Rydberg blockade on a 31-site patch of the honeycomb lattice, at detuning Δ = 6

31 atoms sit on a triangular grid of spacing 1 (dots are empty):
 .   .   1   .   .   2
   3   4   .   5   6
 7   .   8   9   .  10
  11  12   .  13  14
15   .  16  17   .   .
  18  19   .  20  21
22   .  23  24   .  25
  26  27   .  28  29
 .   .  30   .   .  31
A radius of 1.3 blockades 37 pairs. No such pair may be doubly excited. In units of half the Rabi frequency, H = −Σ σˣᵢ − Δk on the allowed configurations, where k counts excited atoms and Δ = 6. Bound the lowest energy E₀.

Bounds, including those on Hψ/ψ, ⟨k⟩ and the cliques' levels, are rounded outwards (lower ones down, upper ones up). Widths come from the printed bounds.

Keeping the blockade only inside the cliques {1,4}, {2,6}, {3,7}, {5,9}, {8,12}, {10,14}, {11,15}, {13,17}, {16}, {18}, {19,23}, {20}, {21,25}, {22,26}, {24,28}, {27,30}, {29,31} enlarges the space, which can only lower the energy. Each clique is then a superatom whose drive grows as √size, with lowest level −(6 + √(36 + 4×2))/2 > −6.317 and −(6 + √(36 + 4×1))/2 > −6.163, so E₀ ≥ −14×6.317 − 3×6.163 = −106.927. Keeping it inside the larger parts {1…15} and {16…31}, with 1515 and 2116 states, certified diagonalization gives E₀ ≥ −49.647 − 55.461 = −105.108.

Off-diagonal elements are ≤ 0, so E₀ ≥ min Hψ/ψ for any ψ > 0 (Barta). The N(k) configurations with k excitations leave at most F(k) atoms free to be excited. Take ψ = 3.4ᵏ. Then Hψ/ψ (last column) is lowest for an excited set that leaves the most free:
k | N | F | −k/3.4 − 6k − 3.4F ≥
0 | 1 | 31 | −105.4
1 | 31 | 29 | −104.9
2 | 428 | 27 | −104.39
3 | 3481 | 25 | −103.89
4 | 18,594 | 23 | −103.38
5 | 68,877 | 21 | −102.88
6 | 182,227 | 19 | −102.37
7 | 349,736 | 17 | −101.86
8 | 490,121 | 16 | −104.76
9 | 501,458 | 14 | −104.25
10 | 372,226 | 12 | −103.75
11 | 197,790 | 10 | −103.24
12 | 73,531 | 8 | −102.73
13 | 18,462 | 7 | −105.63
14 | 2998 | 5 | −105.12
15 | 315 | 3 | −104.62
16 | 25 | 1 | −104.11
17 | 1 | 0 | −107
So this ψ gives E₀ ≥ −107.00. From above, ψ = 9.4ᵏ weights the rows by N×88.36ᵏ, mostly k = 15 (3.0%), k = 16 (21.3%) and k = 17 (75.3%). The unrounded weights give ⟨k⟩ ≥ 16.715, so E₀ ≤ −(6 + 2/9.4)⟨k⟩ ≤ −103.84.

Now let ψ be any function of k. Barta gives E₀ ≥ −105.38 if every ratio r(k) = ψ(k+1)/ψ(k) has F(k)r(k) ≤ 105.38 − 6k − k/r(k−1). Rounding each down:
  r(0) = 105.38/31 → 3.399
  r(1) = (105.38 − 6 − 1/3.399)/29 → 3.416
  r(2) = (105.38 − 12 − 2/3.416)/27 → 3.436
  r(3) = (105.38 − 18 − 3/3.436)/25 → 3.46
  then 3.487, 3.521, 3.561, 3.612, 3.447, 3.483, 3.542, 3.627, 3.758, 3.417, 3.456, 3.679, 5.03
and finally 105.38 − 102 − 17/5.03 ≈ 0.00028 ≥ 0. This is a tridiagonal eigenproblem with squared off-diagonals (k+1)F(k) = 31, 58, 81, 100, 115, 126, 133, 136, 144, 140, 132, 120, 104, 98, 75, 48, 17. Rayleigh's upper bound replaces F(k) by its mean (k+1)N(k+1)/N(k), giving 31, 55.2, 73.2, 85.5, 92.6, 95.2, 94.0, 89.7, 82.9, 74.2, 64.3, 53.5, 42.4, 31.8, 23.6, 20.3, 11.6.

Barta's and Rayleigh's bounds, each optimized separately, with parameters counted after symmetry and widths relative to the 1.85 that driving provably gains below −102:
  ψ(k), from the two tridiagonal eigenvalues (17 parameters): [−105.38, −103.85], 83%
The larger parts do better from below, and narrow that to [−105.108, −103.85], 68%.

Elsewhere ψ(k) gives [−6.97, −6.59] at Δ = −4, [−22.37, −18.18] at Δ = 0, [−44.64, −38.55] at Δ = 2 and [−340.87, −340.57] at Δ = 20. For large Δ the ends approach −17Δ − 17/Δ and −17Δ − 11.6/Δ.